Building the Kantorovich potential of five electrons on 9 sites of a square lattice

A finite lattice model has five electrons, at most one per site. The sites are A (2,0), B (1,1), C (2,1), D (0,2), E (1,2), F (2,2), G (1,3), H (2,3), J (1,4):

      A
    B C
  D E F
    G H
    J

The softened Coulomb pair energy 300/√(r² + 4) is rounded to w = 134, 122, 106, 100, 87, 83, 80, 65 at squared distances r² = 1, 2, 4, 5, 8, 9, 10, 17. The mean occupations are ρ = A 0.35, B 0.5, C 0.7, D 0.35, E 0.7, F 0.95, G 0.45, H 0.7, J 0.3. A plan is a mixture of configurations (lists of occupied sites) with these means, and V is the least mean repulsion of any plan. No quantum state with these occupations has less.

The pair energies are
    B   C   D   E   F   G   H   J
A 122 134  87 100 106  80  83  65
B     134 122 134 122 106 100  83
C         100 122 134 100 106  80
D             134 106 122 100 100
E                 134 134 122 106
F                     122 134 100
G                         134 134
H                             122

Given any potential u on the sites, call a configuration's repulsion minus its sum of u its net energy. If c is the lowest of the 126 net energies, averaging gives V ≥ c + Σ u_i ρ_i. Start from the Hartree potential Σ_{j≠i} w_ij ρ_j, rounded: u = A 470, B 532, C 505, D 511, E 539, F 502, G 537, H 498, J 470. The lowest is ABDGJ, with c = 1021 − 470 − 532 − 511 − 537 − 470 = −1499, so V ≥ −1499 + 2548.3 = 1049.3.

If every lowest configuration has at most k electrons in a set S, but ρ(S) > k, raising u on S by δ gains δ(ρ(S) − k), until a fuller configuration ties. Each step scans many sets for an S with a large gain. It lists the configurations that are lowest, then one that ties with them soonest and its present net energy.
1. S = BCDEF has ρ = 3.2 but gets 2 from ABDGJ. BCDGJ has 3 there, at 1081 − 532 − 505 − 511 − 537 − 470 = −1474, so δ = 25. Now u = (470, 557, 530, 536, 564, 527, 537, 498, 470), c = −1549, V ≥ 1079.3.
2. S = CEFGH has ρ = 3.5 but gets at most 2 from ABDGJ, BCDGJ. BCDGH has 3 there, at 1124 − 557 − 530 − 536 − 537 − 498 = −1534, so δ = 15. Now u = (470, 557, 545, 536, 579, 542, 552, 513, 470), c = −1579, V ≥ 1101.8.
3. S = EFH has ρ = 2.35 but gets at most 1 from BCDGH, BCDGJ. ADEFJ has 2 there, at 1038 − 470 − 536 − 579 − 542 − 470 = −1559, so δ = 20. Now u = (470, 557, 545, 536, 599, 562, 552, 533, 470), c = −1599, V ≥ 1128.8.
4. S = FGHJ has ρ = 2.4 but gets 2 from ADEFJ, BCDGH. ADFGH has 3 there, at 1074 − 470 − 536 − 562 − 552 − 533 = −1579, so δ = 20. Now u = (470, 557, 545, 536, 599, 582, 572, 553, 490), c = −1639, V ≥ 1136.8.
5. S = ABCF has ρ = 2.5 but gets 2 from ADEFJ, ADFGH, BCDGH. ABFGJ has 3 there, at 1040 − 470 − 557 − 582 − 572 − 490 = −1631, so δ = 8. Now u = (478, 565, 553, 536, 599, 590, 572, 553, 490), c = −1655, V ≥ 1140.8.
6. S = CFH has ρ = 2.35 but gets at most 2 from ABFGJ, ADEFJ, ADFGH, BCDGH, BCFGJ. CDFGH has 3 there, at 1158 − 553 − 536 − 590 − 572 − 553 = −1646, so δ = 9. Now u = (478, 565, 562, 536, 599, 599, 572, 562, 490), c = −1673, V ≥ 1143.95.
7. S = ABCEFH has ρ = 3.9 but gets 3 from ADFGH, BCDGH, BCFGJ, CDFGH. BCEHJ has 4 there, at 1109 − 565 − 562 − 599 − 562 − 490 = −1669, so δ = 4. Now u = (482, 569, 566, 536, 603, 603, 572, 566, 490), c = −1685, V ≥ 1147.55.
8. S = ACEFG has ρ = 3.15 but gets at most 3 from ADFGH, BCDGH, BCEHJ, BCFGJ, CDFGH. AEFGH has 4 there, at 1149 − 482 − 603 − 603 − 572 − 566 = −1677, so δ = 8. Now u = (490, 569, 574, 536, 611, 611, 580, 566, 490), c = −1709, V ≥ 1148.75.
9. S = CEF has ρ = 2.35 but gets at most 2 from ADFGH, AEFGH, BCFGJ, CDFGH. BCEFJ has 3 there, at 1149 − 569 − 574 − 611 − 611 − 490 = −1706, so δ = 3. Now u = (490, 569, 577, 536, 614, 614, 580, 566, 490), c = −1715, V ≥ 1149.8.
10. S = ABCH has ρ = 2.25 but gets at most 2 from AEFGH, BCEFJ, BCFGJ, CDEFH, CDEFJ, CDFGH. BCEGH has 3 there, at 1192 − 569 − 577 − 614 − 580 − 566 = −1714, so δ = 1. Now u = (491, 570, 578, 536, 614, 614, 580, 567, 490), c = −1717, V ≥ 1150.05.
11. S = ABD has ρ = 1.2 but gets 1 from AEFGH, BCEFJ, BCEGH, BCFGH, BCFGJ, CDEFH, CDFGH. ADEFH has 2 there, at 1106 − 491 − 536 − 614 − 614 − 567 = −1716, so δ = 1. Now u = (492, 571, 578, 537, 614, 614, 580, 567, 490), c = −1718, V ≥ 1150.25.
12. S = AC has ρ = 1.05 but gets 1 from ADEFH, AEFGH, BCEFJ, BCEGH, BCFGH, BCFGJ, CDEFH, CDFGH. ACEGH has 2 there, at 1115 − 492 − 578 − 614 − 580 − 567 = −1716, so δ = 2. Now u = (494, 571, 580, 537, 614, 614, 580, 567, 490), c = −1720, V ≥ 1150.35.

The lowest configurations can now be mixed into ρ, and such a plan attains the bound:
probability | configuration | repulsion | sum of u
0.3 | BCEFJ | 134 + 134 + 122 + 83 + 122 + 134 + 80 + 134 + 106 + 100 = 1149 | 2869
0.2 | ADEFH | 87 + 100 + 106 + 83 + 134 + 106 + 100 + 134 + 122 + 134 = 1106 | 2826
0.2 | BCFGH | 134 + 122 + 106 + 100 + 134 + 100 + 106 + 122 + 134 + 134 = 1192 | 2912
0.1 | AEFGH | 100 + 106 + 80 + 83 + 134 + 134 + 122 + 122 + 134 + 134 = 1149 | 2869
0.1 | CDFGH | 100 + 134 + 100 + 106 + 106 + 122 + 100 + 122 + 134 + 134 = 1158 | 2878
0.05 | ACEGH | 134 + 100 + 80 + 83 + 122 + 100 + 106 + 134 + 122 + 134 = 1115 | 2835
0.05 | CDEFH | 100 + 122 + 134 + 106 + 134 + 106 + 100 + 134 + 122 + 134 = 1192 | 2912
Hence V = 0.3·1149 + 0.2·1106 + 0.2·1192 + 0.1·1149 + 0.1·1158 + 0.05·1115 + 0.05·1192 = 1150.35, which is 123.36 below the mean field, Σ_{i<j} w_ij ρ_i ρ_j ≈ 1273.71. Relative to that 123.36, the gap was 82% initially, 17% after step 3, 5.2% after step 6, 0.45% after step 9 and 0.081% after step 11.

A state with this density exceeds V by its mean net energy above c. The next configurations are CDEFJ (1 above), ADFGH (2 above), ABFGH (3 above), BCEFG (3 above), CDEFG (3 above) and ACEFG (4 above). So any state with this density, quantum or classical, whose repulsion is at most 1150.45 has at least 90% of its probability on the nine lowest ones.